From DQG towards DQG+T1+T2, one inequality at a time: hydrogen sulfide (H₂S) with S–H1 at 2.7 Å, (4e, 4o)

The model geometry is C2v, with these bond lengths in Å: each S–H 1.35. Angle: H1–S–H2 92°. From there S–H1 is set to 2.7 Å, the pieces moving rigidly. H is the Coulomb Hamiltonian of 4 electrons in the 4 natural orbitals of a ¹A′ CASSCF/def2-SVP solution, with 7 inner orbitals (5 a′, 2 a″) kept full. This finite model is defined by its integrals in double precision, and its lower bounds say nothing about the continuum.

Orbitals (Cs labels; main atomic weights):
1 (a′): σ(S–H2); S 3p 56%, H2 1s 42%
2 (a′): σ(S–H1); S 3p 52%, H1 1s 48%
3 (a′): σ*(S–H1); H1 1s 52%, S 3p 48%
4 (a′): σ*(S–H2); H2 1s 52%, S 3p 38%

The determinant Φ with occupations |2200⟩ lies at −398.3632 hartree. E is H's lowest singlet eigenvalue, in millihartree (mEh) from there, and −E will be called the correlation energy. Starting from the DQG lower bound, how much does each short violated inequality of type T1 or T2 buy?

Energy bounds are rounded outwards (lower ones down, upper ones up). The gaps and percentages that follow come from the printed numbers.

⟨H⟩ is linear in the one- and two-electron density matrices (the moments), so its minimum under conditions that every state obeys is a lower bound, here certified in interval arithmetic. The minimizing moments are called the optimum. With annihilators a, occupations n = a†a and their total N, ⟨B†B⟩ ≥ 0 for any linear combination B of monomials aa (D), a†a† (Q) or a†a (G). For aaa (T1) or a†aa (T2), the three-electron terms cancel in ⟨B†B + BB†⟩ ≥ 0. The moments are spin-invariant, and obey the sum rules ⟨X(N − 4)⟩ = ⟨XS_z⟩ = 0 for X = 1 or a†a.

Full CI (20 ¹A′ functions) gives a state Ψ with the leading weights |2200⟩ 0.731, |2020⟩ 0.256, |0202⟩ 0.0086, |0022⟩ 0.0031, |1111⟩ 0.0013 and occupations 1.975, 1.481, 0.519, 0.025. Ψ proves E ≤ −120.5009 and is numerically exact, so a lower bound's gap to that is its own slack. DQG gives E ≥ −121.579, a gap of 0.89% of the correlation energy, and DQG+T1+T2 gives E ≥ −120.5020 (0.00091%, in 0.1 s). Each step below finds a few monomials that expose a violation in the last optimum, imposes the condition on all their combinations (a small block of its matrix), and minimizes again. Progress is given as a share of the way from DQG to DQG+T1+T2. Moments are uncertified, and those of the DQG optimum include the occupations 1.974, 1.486, 0.514, 0.026.

Step 1. The optimum violates T2 on orbitals 1 [σ(S–H2)], 2 [σ(S–H1)], 3 [σ*(S–H1)] and 4 [σ*(S–H2)]. Take B₁ = a†₁↑a₄↑a₂↑ and B₂ = a†₄↓a₄↑a₃↓ (braces are anticommutators).
rounded mean of | Ψ | DQG
{B₁†, B₁} = (1−n₁↑)n₂↑n₄↑ + n₁↑(1−n₂↑)(1−n₄↑) = n₁↑ − n₁↑n₂↑ − n₁↑n₄↑ + n₂↑n₄↑ | 0.2647 | 0.2630
{B₂†, B₂} = n₃↓n₄↑(1−n₄↓) + (1−n₃↓)(1−n₄↑)n₄↓ | 0.0012 | 0.0000
{B₁†, B₂} = [n₄↑ + (1−n₄↑)]a†₂↑a†₄↓a₃↓a₁↑ = a†₂↑a†₄↓a₃↓a₁↑ | 0.0113 | 0.0167
In the last column B₂ has a mean square of about zero, which by Cauchy–Schwarz leaves no room for such a cross term. For B = B₁ − 10B₂, ⟨B†B + BB†⟩ = 0.2630 + 100×0.0000 − 20×0.0167 = −0.0710, against 0.1587 in Ψ. Then E ≥ −121.458, up by 0.121, and 11% of the way.

Step 2. The optimum violates T2 on orbitals 1 [σ(S–H2)], 3 [σ*(S–H1)] and 4 [σ*(S–H2)]. Take B₁ = a†₁↑a₄↑a₃↑ and B₂ = a†₃↓a₄↑a₁↓.
rounded mean of | Ψ | after step 1
{B₁†, B₁} = (1−n₁↑)n₃↑n₄↑ + n₁↑(1−n₃↑)(1−n₄↑) = n₁↑ − n₁↑n₃↑ − n₁↑n₄↑ + n₃↑n₄↑ | 0.7346 | 0.7372
{B₂†, B₂} = n₁↓(1−n₃↓)n₄↑ + (1−n₁↓)n₃↓(1−n₄↑) | 0.0000 | −0.0002
{B₁†, B₂} = [n₄↑ + (1−n₄↑)]a†₃↑a†₃↓a₁↓a₁↑ = a†₃↑a†₃↓a₁↓a₁↑ | −0.0030 | −0.0286
The last column's −0.0002 for B₂ is already impossible, and the cross term makes it worse. For B = B₁ + 16B₂, ⟨B†B + BB†⟩ = 0.7372 − 256×0.0002 − 32×0.0286 = −0.2292, against 0.6386 in Ψ. Then E ≥ −121.237, up by 0.221, and 32% of the way.

Step 3. The optimum violates T1 on orbitals 1 [σ(S–H2)], 2 [σ(S–H1)], 3 [σ*(S–H1)] and 4 [σ*(S–H2)]. Take B₁ = a₄↑a₂↓a₂↑ and B₂ = a₃↑a₂↓a₁↑.
rounded mean of | Ψ | after step 2
{B₁†, B₁} = n₂↑n₂↓n₄↑ + (1−n₂↑)(1−n₂↓)(1−n₄↑) = 1 − n₂↑ − n₂↓ − n₄↑ + n₂↑n₂↓ + n₂↑n₄↑ + n₂↓n₄↑ | 0.2642 | 0.2610
{B₂†, B₂} = n₁↑n₂↓n₃↑ + (1−n₁↑)(1−n₂↓)(1−n₃↑) | 0.0005 | −0.0001
{B₁†, B₂} = [n₂↓ + (1−n₂↓)]a†₂↑a†₄↑a₃↑a₁↑ = a†₂↑a†₄↑a₃↑a₁↑ | 0.0095 | 0.0184
The last column's −0.0001 for B₂ is already impossible, and the cross term makes it worse. For B = B₁ − 9B₂, ⟨B†B + BB†⟩ = 0.2610 − 81×0.0001 − 18×0.0184 = −0.0783, against 0.1337 in Ψ. Then E ≥ −121.070, up by 0.167, and 47% of the way.

Step 4. The optimum violates T1 on orbitals 1 [σ(S–H2)], 2 [σ(S–H1)], 3 [σ*(S–H1)] and 4 [σ*(S–H2)]. Take B₁ = a₄↑a₃↓a₁↑ and B₂ = a₄↓a₂↑a₁↑.
rounded mean of | Ψ | after step 3
{B₁†, B₁} = n₁↑n₃↓n₄↑ + (1−n₁↑)(1−n₃↓)(1−n₄↑) = 1 − n₁↑ − n₃↓ − n₄↑ + n₁↑n₃↓ + n₁↑n₄↑ + n₃↓n₄↑ | 0.0007 | 0.0004
{B₂†, B₂} = n₁↑n₂↑n₄↓ + (1−n₁↑)(1−n₂↑)(1−n₄↓) | 0.0000 | 0.0000
{B₁†, B₂} = [n₁↑ + (1−n₁↑)]a†₃↓a†₄↑a₄↓a₂↑ = a†₃↓a†₄↑a₄↓a₂↑ | 0.0000 | −0.0008
In the last column B₂ has a mean square of about zero, which by Cauchy–Schwarz leaves no room for such a cross term. For B = B₁ + B₂, ⟨B†B + BB†⟩ = 0.0004 + 0.0000 − 2×0.0008 = −0.0012, against 0.0007 in Ψ. Then E ≥ −121.057, up by 0.013, and 48% of the way.

Step 5. The optimum violates T1 on orbitals 1 [σ(S–H2)], 2 [σ(S–H1)], 3 [σ*(S–H1)] and 4 [σ*(S–H2)]. Take B₁ = a₄↓a₄↑a₂↑ and B₂ = a₄↑a₃↓a₁↑.
rounded mean of | Ψ | after step 4
{B₁†, B₁} = n₂↑n₄↑n₄↓ + (1−n₂↑)(1−n₄↑)(1−n₄↓) = 1 − n₂↑ − n₄↑ − n₄↓ + n₂↑n₄↑ + n₂↑n₄↓ + n₄↑n₄↓ | 0.2642 | 0.2644
{B₂†, B₂} = n₁↑n₃↓n₄↑ + (1−n₁↑)(1−n₃↓)(1−n₄↑) | 0.0007 | 0.0005
{B₁†, B₂} = −[n₄↑ + (1−n₄↑)]a†₂↑a†₄↓a₃↓a₁↑ = −a†₂↑a†₄↓a₃↓a₁↑ | −0.0113 | −0.0159
In the last column the cross term's size exceeds the Cauchy–Schwarz limit √(0.2644×0.0005) = 0.0115. For B = B₁ + 12B₂, ⟨B†B + BB†⟩ = 0.2644 + 144×0.0005 − 24×0.0159 = −0.0452, against 0.0938 in Ψ. Then E ≥ −120.990, up by 0.067, and 55% of the way.

Step 6. The optimum violates T1 on orbitals 1 [σ(S–H2)], 2 [σ(S–H1)] and 4 [σ*(S–H2)]. Take B₁ = a₄↑a₂↓a₂↑ and B₂ = a₄↑a₁↓a₁↑.
rounded mean of | Ψ | after step 5
{B₁†, B₁} = n₂↑n₂↓n₄↑ + (1−n₂↑)(1−n₂↓)(1−n₄↑) = 1 − n₂↑ − n₂↓ − n₄↑ + n₂↑n₂↓ + n₂↑n₄↑ + n₂↓n₄↑ | 0.2642 | 0.2638
{B₂†, B₂} = n₁↑n₁↓n₄↑ + (1−n₁↑)(1−n₁↓)(1−n₄↑) | 0.0000 | −0.0002
{B₁†, B₂} = [n₄↑ + (1−n₄↑)]a†₂↑a†₂↓a₁↓a₁↑ = a†₂↑a†₂↓a₁↓a₁↑ | 0.0019 | 0.0117
The last column's −0.0002 for B₂ is already impossible, and the cross term makes it worse. For B = B₁ − 14B₂, ⟨B†B + BB†⟩ = 0.2638 − 196×0.0002 − 28×0.0117 = −0.1030, against 0.2110 in Ψ. Then E ≥ −120.902, up by 0.088, and 63% of the way.

Step 7. The optimum violates T1 on orbitals 1 [σ(S–H2)], 2 [σ(S–H1)] and 3 [σ*(S–H1)]. Take B₁ = a₃↓a₂↑a₁↑ and B₂ = a₃↓a₃↑a₂↑.
rounded mean of | Ψ | after step 6
{B₁†, B₁} = n₁↑n₂↑n₃↓ + (1−n₁↑)(1−n₂↑)(1−n₃↓) = 1 − n₁↑ − n₂↑ − n₃↓ + n₁↑n₂↑ + n₁↑n₃↓ + n₂↑n₃↓ | 0.0000 | 0.0005
{B₂†, B₂} = n₂↑n₃↑n₃↓ + (1−n₂↑)(1−n₃↑)(1−n₃↓) | 0.0000 | 0.0000
{B₁†, B₂} = −[n₂↑n₃↓ − (1−n₂↑)(1−n₃↓)]a†₁↑a₃↑ = (1 − n₂↑ − n₃↓)a†₁↑a₃↑ | 0.0000 | −0.0010
In the last column B₂ has a mean square of about zero, which by Cauchy–Schwarz leaves no room for such a cross term. For B = B₁ + B₂, ⟨B†B + BB†⟩ = 0.0005 + 0.0000 − 2×0.0010 = −0.0015, against 0.0000 in Ψ. Then E ≥ −120.889, up by 0.013, and 64% of the way.

Step 8. The optimum violates T1 on orbitals 1 [σ(S–H2)], 2 [σ(S–H1)], 3 [σ*(S–H1)] and 4 [σ*(S–H2)]. Take B₁ = a₃↑a₁↓a₁↑ and B₂ = a₄↑a₂↓a₁↑.
rounded mean of | Ψ | after step 7
{B₁†, B₁} = n₁↑n₁↓n₃↑ + (1−n₁↑)(1−n₁↓)(1−n₃↑) = 1 − n₁↑ − n₁↓ − n₃↑ + n₁↑n₁↓ + n₁↑n₃↑ + n₁↓n₃↑ | 0.26419 | 0.26632
{B₂†, B₂} = n₁↑n₂↓n₄↑ + (1−n₁↑)(1−n₂↓)(1−n₄↑) | 0.00072 | 0.00052
{B₁†, B₂} = [n₁↑ + (1−n₁↑)]a†₁↓a†₃↑a₄↑a₂↓ = a†₁↓a†₃↑a₄↑a₂↓ | 0.01135 | 0.01487
In the last column the cross term's size exceeds the Cauchy–Schwarz limit √(0.26632×0.00052) = 0.01177. For B = B₁ − 13B₂, ⟨B†B + BB†⟩ = 0.26632 + 169×0.00052 − 26×0.01487 = −0.03242, against 0.09077 in Ψ. Then E ≥ −120.859, up by 0.030, and 67% of the way.

Some later steps, taken in the same way:
step | type | the block's lowest eigenvalue | E ≥ | of the way | gap over −E
10 | T1 | −0.00041 | −120.704 | 81% | 0.17%
15 | T2 | −0.00028 | −120.607 | 90% | 0.088%
20 | T1 | −0.000063 | −120.561 | 95% | 0.050%
30 | T1 | −0.000030 | −120.552 | 95% | 0.042%
40 | T1 | −0.000029 | −120.542 | 96% | 0.034%

At step 10, withdrawing the block of step 1, 2, 3, 4, 5, 6, 7 or 8 would cost under 0.001, under 0.001, under 0.001, under 0.001, 0.008, 0.061, 0.026 or under 0.001 mEh. After step 40, the whole matrices still have an eigenvalue of −0.00011 in T1 and −0.00065 in T2.